One qubit and three modes with transverse, rotating-wave and quadrature coupling

With Pauli matrices X, Y, Z and untruncated oscillators a, b and c, in units of a's quantum,
H = 0.25Z + a†a + 0.5b†b + 0.5c†c + 0.5X(a + a†) + [(0.6X − 0.6iY)b† + h.c.] + [iYc† + h.c.].
Bound the ground energy E from below, by sums of squares and by constraints on the ground state's moments.

Bounds are rounded outwards (lower ones down, upper ones up). Gaps and percentages come from the printed numbers, unless stated otherwise.

H is real and commutes with Z(−1)^(a†a + b†b + c†c). A Ritz state with up to 19 quanta gives E ≤ −2.784401, which is S ≈ 2.53 below the uncoupled level at −0.250. Dropping the squares A†A with A = 0.5X + a, 0.5A†A with A = 1.2X − 1.2iY + b and 0.5A†A with A = 2iY + c leaves −3.69 − 1.19Z, so E ≥ −4.8800, a gap of 0.83 S.

Any other squares A†A may be dropped too, if what remains acts on the qubit alone. Letting A combine a, a†, b, b†, c, c† and qubit operators of the same symmetry gives −3.7302, closing 55% of that gap. Further terms in A, the best pair first, with the runners-up in brackets:
Zc and Zc†: −2.9097, 94% closed (in their place, the pair with Zb would reach about −2.9407 and that with Za −3.5204).
Zb and Zb†: −2.8542, 97% closed (in their place, the pair with Za would reach about −2.8896).

Pruned and rounded, such a certificate is H = R + Σ Qᵢⱼvᵢ†vⱼ, with Q positive semidefinite and given by its lower triangle:
v = (X, iY, a, a†, b, b†, Zc, Zc†),
Q = [2.027; −0.125, 0.73; 0.29, 0.043, 0.972; 0.21, 0.043, 0, 0.028; 0.33, −0.511, −0.036, −0.004, 0.427; 0.27, 0.089, 0.004, 0.036, 0, 0.073; 0.803, −0.014, 0.015, 0.093, 0.057, 0.078, 0.414; −0.197, 0.014, −0.093, −0.015, −0.078, −0.057, 0, 0.086].
Expanding reproduces H's terms with oscillators, for example:
Xa: 0.29 + 0.21 = 0.5
Xb: 0.33 + 0.27 = 0.6
iYb: 0.511 + 0.089 = 0.6
iYc: −0.803 − 0.197 = −1
a†a: 0.972 + 0.028 = 1
b†b: 0.427 + 0.073 = 0.5
c†c: 0.414 + 0.086 = 0.5
iYa: −0.043 + 0.043 = 0
Xc: −0.014 + 0.014 = 0
ab: 0.004 − 0.004 = 0
What remains is R = −2.944, so E ≥ −2.944. This short version closes 92% of the first gap.

Allowing every A that is linear in the oscillators is the same as minimizing ⟨H⟩ over moments of degree 2 with all ⟨A†A⟩ ≥ 0, and gives −2.8518. An eigenstate also has ⟨[H, O]⟩ = 0, which that optimum violates. Of the most violated cases, these four gain most, with shares from unrounded bounds:
[H, iYc] = 1 + 0.5Xc − 0.5iYc − Zac − Za†c − 1.2(Zbc + Zb†c) has the mean −0.33. Imposed alone, it closes 59% of what is left.
[H, iYb] = −0.6 − 0.6Z + 0.5Xb − 0.5iYb − Zab − Za†b − 1.2(Zb² + Zb†b) has the mean 0.23. Imposed alone, it closes 13% of what is left.
[H, Xc] = Z − 0.5Xc + 0.5iYc + 1.2(Zbc − Zb†c) − 2(Zc² − Zc†c) has the mean 0.33. Imposed alone, it closes under 1% of what is left.
[H, Xb] = −0.6 − 0.6Z − 0.5Xb + 0.5iYb + 1.2(Zb² − Zb†b) − 2(Zbc − Zc†b) has the mean −0.18. Imposed alone, it closes under 1% of what is left.
A ground state has ⟨O†[H, O]⟩ ≥ 0 as well, since O cannot lower its energy. The cases that limit the fourth moments are
O = a²: ⟨Xa†²a + 2a†²a²⟩ ≤ 0.
O = ab: ⟨0.6Xa†b†a − 0.6iYa†b†a + 0.5Xa†b†b + 1.5a†b†ab⟩ ≤ 0.
O = ac: ⟨iYa†c†a + 0.5Xa†c†c + 1.5a†c†ac⟩ ≤ 0.
O = b²: ⟨1.2Xb†²b − 1.2iYb†²b + b†²b²⟩ ≤ 0.
O = bc: ⟨iYb†c†b + 0.6Xb†c†c − 0.6iYb†c†c + b†c†bc⟩ ≤ 0.
O = c²: ⟨2iYc†²c + c†²c²⟩ ≤ 0.

In the table O runs over the products whose commutator fits the degree, and ⟨Oᵢ†[H, Oⱼ]⟩ is a positive matrix.
constraints | moments | lower bound | gap/S | time
degree 2: squares | 31 | −2.8518 | 0.027 | 10 ms
and [H, O] | 31 | −2.7906 | 0.0025 | 20 ms
and O†[H, O] | 31 | −2.7905 | 0.0024 | 30 ms
degree 4: squares alone | 219 | −2.8518 | 0.027 | 0.2 s
and O†[H, O] for O = a², ab, ac, b², bc, c² | 219 | −2.7946 | 0.0040 | 0.1 s
and [H, O] | 219 | −2.7855 | 4.3e-4 | 0.2 s
and O†[H, O] | 219 | −2.784453 | 2.1e-5 | 0.3 s
Squares of degree 4 alone gain nothing, as their quartic terms cannot cancel. The solver's residuals are bounded with the ground state's ‖aᵏψ‖ ≤ 0.5ᵏ, ‖bᵏψ‖ ≤ 2.4ᵏ and ‖cᵏψ‖ ≤ 2ᵏ, which follow from taking those powers for O. Maximizing ⟨H⟩ under the last row's constraints gives E ≤ −2.78368 with no trial state.

With ⟨H⟩ held below the Ritz bound, the sixth row encloses these moments of the equal mixture of ground states:
moment | first row's optimum (uncertified) | proved
⟨Z⟩ | −0.005 | [−0.037, −0.032]
⟨Xa⟩ | −0.068 | [−0.053, −0.051]
⟨Xb⟩ | −0.134 | [−0.072, −0.066]
⟨iYb⟩ | −1.175 | [−1.18, −1.16]
⟨iYc⟩ | 1.911 | [1.93, 1.96]
⟨a²⟩ | 0.034 | [0.0255, 0.0264]
⟨a†a⟩ | 0.013 | [0.004, 0.007]
⟨b†b⟩ | 1.470 | [1.39, 1.43]
⟨c†c⟩ | 3.724 | [3.84, 3.91]